Certifying the spin gap of a C₉H₉ radical with one heptagon in the Pariser–Parr–Pople model

The molecule is C₉H₉, with the SMILES [CH2]C1=CC=CC(=C)C=C1. Its nine carbons, numbered in that order, have one π orbital each, and the nine bonds are 1–2–…–7, 8–9, 2–9 and 6–8. The Hamiltonian is H = −t Σ hᵢⱼ + U Σ nᵢ↑nᵢ↓ + Σ Vᵢⱼ(nᵢ − 1)(nⱼ − 1), where hᵢⱼ = Σσ (c†ᵢσ cⱼσ + h.c.) hops along a bond. Here t = 2.4 eV and U = 11.13 eV. The geometry is idealized as flat, with bonds of 1.4 Å, regular rings and radial bonds from the rings. The last sum has each pair of atoms once. At r Å apart, Vᵢⱼ is the Mataga–Nishimoto form U/(1 + Ur/14.4) rounded to 0.01 eV, which at the shortest distances gives 5.35 eV at 1.40 Å, 3.93 eV at 2.37 Å and 3.77 eV at 2.523 Å.

For nine π electrons in this finite lattice model, E(S) is the lowest energy with total spin S. Which spin lies lowest, and by how much?

Bounds are rounded outwards (lower ones down, upper ones up). Gaps and percentages come from the rounded numbers.

The Hückel levels are −5.1637, −3.8833, −3.0444, −1.0095, 0, 1.4833, 2.1499, 4.6677 and 4.8000 eV, so nine free electrons leave an open shell, with one in the orbital at 0 eV. That level is spanned by |1⟩ − |3⟩ + |5⟩ − |7⟩. The odd ring on atoms 2, 3, 4, 5, 6, 8 and 9 puts the graph outside Lieb's theorem. The table has the first four of the five possible spins.

S | multiplets | free electrons | E(S) ≤ (numerical eigenvector)
1/2 | 8,820 | −26.20 | −15.698
3/2 | 5,760 | −23.71 | −14.312
5/2 | 1,215 | −18.51 | −11.114
7/2 | 80 | −9.96 | −5.721

The trial states suggest Δ = E(3/2) − E(1/2) ≈ 1.386 eV, but a positive lower bound on Δ needs a lower bound on E(3/2) above −15.698 eV. We minimize ⟨H⟩ over moments for which ⟨A†B⟩ is a positive semidefinite matrix, and verify the dual solution in interval arithmetic. The sector enters as ⟨A†Z⟩ = 0 for Z = Σnᵢ − 9 and the total Sᶻ − S and S⁺, which annihilate a multiplet's top state. Moments are averaged over the symmetry (1↔7, 2↔6, 3↔5, 8↔9). Rung 0 draws A and B from 1, cᵢσ, nᵢ, nᵢ↑nᵢ↓, cᵢ↑cᵢ↓ and the spins Sᵢ, and each later rung adds a family, all together with adjoints, spin-rotated images and i ↔ j.

rung | added | moments | seconds | E(1/2) ≥ | E(3/2) ≥ | Δ ≥ | Δ ≤
0 | – | 263 and 263 | 0.2 | −26.165 | −23.610 | −7.912 | 11.853
1 | nᵢ↓cᵢ↑ on the 9 atoms | 375 and 375 | 0.3 | −18.367 | −16.695 | −0.997 | 4.055
2 | c†c and cc on all 36 pairs (the D, Q and G conditions) | 2811 and 2811 | 98 | −16.158 | −14.620 | 1.078 | 1.846
3 | Sᶻᵢcⱼ↑ + S⁻ᵢcⱼ↓ on the 9 bonds | 3077 and 3077 | 110 | −16.102 | −14.605 | 1.093 | 1.790
4 | nᵢcⱼ↑ on the 9 bonds | 3576 and 3576 | 128 | −16.066 | −14.576 | 1.122 | 1.754
5 | c†ⱼ↓cᵢ↑cᵢ↓ on the 9 bonds | 4264 and 4264 | 142 | −16.030 | −14.552 | 1.146 | 1.718

Rung 2 is the first to prove Δ > 0, and the last bracket is 41% as wide as the expected gap. For the other spins, rung 1 without the condition on S⁺ gives E(S) ≥ −13.026 eV for all S ≥ 5/2. So the ground state is a doublet, and these bounds put every other spin at least 1.146 eV higher. The differences of each rung's two lower bounds, 1.672, 1.538, 1.497, 1.490 and 1.478 eV from rung 1 on, are only estimates. At rung 1, a rotation-invariant mixture with only ⟨S²⟩ ≥ 15/4 has 202 moments and gives E(3/2) ≥ −18.584 eV, a loss of 1.889 eV. Keeping Sᶻ = 3/2 but dropping the condition on S⁺ gives −16.695 eV, with no loss at these digits.

Some uncertified moments at rung 5, beside the symmetry-averaged trial states', are:

moment | S = 1/2, optimum | S = 1/2, trial | S = 3/2, optimum | S = 3/2, trial
⟨Sᶻ₁⟩ | 0.163 | 0.155 | 0.368 | 0.370
⟨Sᶻ₂⟩ | −0.051 | −0.055 | −0.037 | −0.063
⟨Sᶻ₃⟩ | 0.174 | 0.200 | 0.218 | 0.239
⟨Sᶻ₄⟩ | −0.072 | −0.087 | −0.049 | −0.098
⟨Sᶻ₈⟩ | 0.0004 | −0.005 | 0.226 | 0.253
⟨h₁₂⟩ | 1.276 | 1.351 | 0.936 | 0.977
⟨h₂₃⟩ | 0.903 | 0.869 | 0.830 | 0.774
⟨h₂₉⟩ | 0.774 | 0.708 | 1.156 | 1.212
⟨h₃₄⟩ | 1.157 | 1.170 | 1.141 | 1.187
⟨h₈₉⟩ | 1.426 | 1.494 | 0.648 | 0.520
electrons per orbital at −3.0444 | 1.870 | 1.875 | 1.818 | 1.824
electrons per orbital at −1.0095 | 1.669 | 1.712 | 1.042 | 1.029
electrons per orbital at 0.0000 | 1.006 | 0.999 | 1.000 | 1.001
electrons per orbital at 1.4833 | 0.257 | 0.222 | 0.902 | 0.969
electrons per orbital at 2.1499 | 0.221 | 0.212 | 0.262 | 0.197

For the plain Hubbard model on the same graph, in units of t, the first rungs give these lower bounds on Δ.

model | E(1/2) ≤ | E(3/2) ≤ | difference | rung 1 | rung 2
Hubbard, U = 1t | −8.905 | −8.102 | 0.803 | 0.667 | 0.785
Hubbard, U = 2t | −7.259 | −6.624 | 0.635 | 0.268 | 0.562
Hubbard, U = 4t | −4.976 | −4.549 | 0.427 | −0.223 | 0.206